Grand potential of free fermions on the square–octagon lattice with two types of bond at T = 1/2

The infinite square–octagon lattice has sites A, B, C and D in each cell (r₁,r₂). With a bare letter meaning cell 0, the bonds of type 1 are the translates of A–B, A–C, B–D and C–D; those of type 2 are the translates of A–D(0,−1) and B–C(−1,0). Spinless fermions hop with the one-particle matrix h, whose elements are −3 on type 1 and −1 on type 2, with site energies −1 measured from the chemical potential. With Boltzmann's constant 1, bound W = −1/2 − T ln 2 − Ω, where Ω is the grand potential per site.

Bounds are rounded outwards (lower ones down, upper ones up), and the gaps between them come from the printed numbers.

Over h's eigenvalues ε, Ω = ⟨ε⟩/2 − T⟨ln 2cosh(ε/2T)⟩. So W is the mean of g(x) = (1/2) ln cosh(√x) over the spectrum of x = h². As a sum of T ln(1 + x/ν²) over Matsubara frequencies ν, g has derivatives of alternating sign. The largest absolute row sum of h is 8, so x ≤ 64.

Summing the squares in a row of hᵏ gives the diagonal of h²ᵏ.
h²: 2×3² + 2×1² = 20; h⁴: 20² + 18² + 2×6² + 4×3² + 2² = 836; h⁶: 2×123² + 58² + 54² + 40² + 2×18² + 8×9² + 2×3² = 39452; h⁸: 836² + 810² + 2×468² + 4×186² + 152² + 2×72² + 4×54² + 4×36² + 3×18² + 2×12² + 4×9² = 1983332.

For k = 0, 1, …, the moments mₖ = ⟨xᵏ⟩ begin 1, 20, 836, 39452, 1983332, 103922720, 5603047232, 308402334344. The means of (64 − x)xᵏ begin 44, 444, 14052, 541596, 23010528, 1048006848.

A Gauss, Radau or Lobatto rule replaces the spectrum by a few weighted nodes with the same moments up to order K, fixing none, one or both ends of x's range as nodes. The others are the roots of a polynomial that is orthogonal under the weight which vanishes at those ends. The rule integrates a Hermite interpolant of g, whose remainder has one sign, so rules with a node at 0 give lower bounds and the others upper bounds.
K = 1: Lobatto gives (11/16) g(0) + (5/16) g(64), so W ≥ 1.141.
   Gauss gives g(20), so W ≤ 1.890.
K = 2: Radau gives (109/209) g(0) + (100/209) g(209/5), so W ≥ 1.380.
   Radau gives (484/593) g(111/11) + (109/593) g(64) ≈ 1.014 + 0.672, so W ≤ 1.686.
K = 3: Lobatto gives 0.4683 g(0) + 0.4336 g(1171/37) + (313/3192) g(64) ≈ 0 + 1.069 + 0.358, so W ≥ 1.427.
   Gauss, from the roots of 109x² − 5683x + 22536, gives 0.63955 g(4.3241) + 0.36045 g(47.813) ≈ 0.4483 + 1.1213, so W ≤ 1.570.
K = 4: Radau, from the roots of 313x² − 23211x + 352796, gives 0.425867 g(0) + 0.327985 g(21.341) + 0.246148 g(52.815) ≈ 0 + 0.644 + 0.809, so W ≥ 1.453.
   Radau, from the roots of 4387x² − 183241x + 448020, gives 0.5700 g(2.608) + 0.3626 g(39.16) + 0.06738 g(64) ≈ 0.274 + 1.009 + 0.246, so W ≤ 1.529.
K = 5: Lobatto, from the roots of 19912x² − 1206559x + 13897089, gives 0.3998 g(0) + 0.26882 g(15.465) + 0.28443 g(45.130) + 0.04697 g(64) ≈ 0 + 0.4355 + 0.8568 + 0.1716, so W ≥ 1.463.
   Gauss, from the roots of 300488x³ − 26260861x² + 546081371x − 822400200, gives 0.5182 g(1.632) + 0.30009 g(30.176) + 0.18168 g(55.586) ≈ 0.1708 + 0.7202 + 0.6143, so W ≤ 1.506.

Gaps are relative to the last row's midpoint, W ≈ 1.49, and some odd K are skipped.
K | W ≥ | W ≤ | gap/W
6 | 1.474 | 1.499 | 1.7%
7 | 1.482 | 1.496 | 0.94%
8 | 1.4863 | 1.4942 | 0.53%
10 | 1.4884 | 1.4914 | 0.20%
12 | 1.48883 | 1.48977 | 0.063%
14 | 1.48905 | 1.48942 | 0.025%
16 | 1.48921 | 1.48935 | 0.0094%
18 | 1.489263 | 1.489317 | 0.0036%
20 | 1.489271 | 1.489290 | 0.0013%
These rules and 20 exact moments took 0.2 s. The high-temperature series begins 5 − 209/6 + 19726/45 − 8429161/1260 ≈ −6281, with growing terms. At K = 8, knowing only x ≤ 128 gives W ≤ 1.4953, and having no ceiling W ≤ 1.4959, which multiply the gap by 1.1 and 1.2.

The derivatives of ½√x tanh(√x/2T) and of √x alternate too. At K = 20, the first gives the energy −2.23899 ≤ ⟨H − μN⟩ ≤ −2.23881 per site, hence for the entropy s = (⟨H − μN⟩ − Ω)/T, 0.19370 ≤ s ≤ 0.19411. The second gives −2.285 ≤ Ω ≤ −2.266 at T = 0.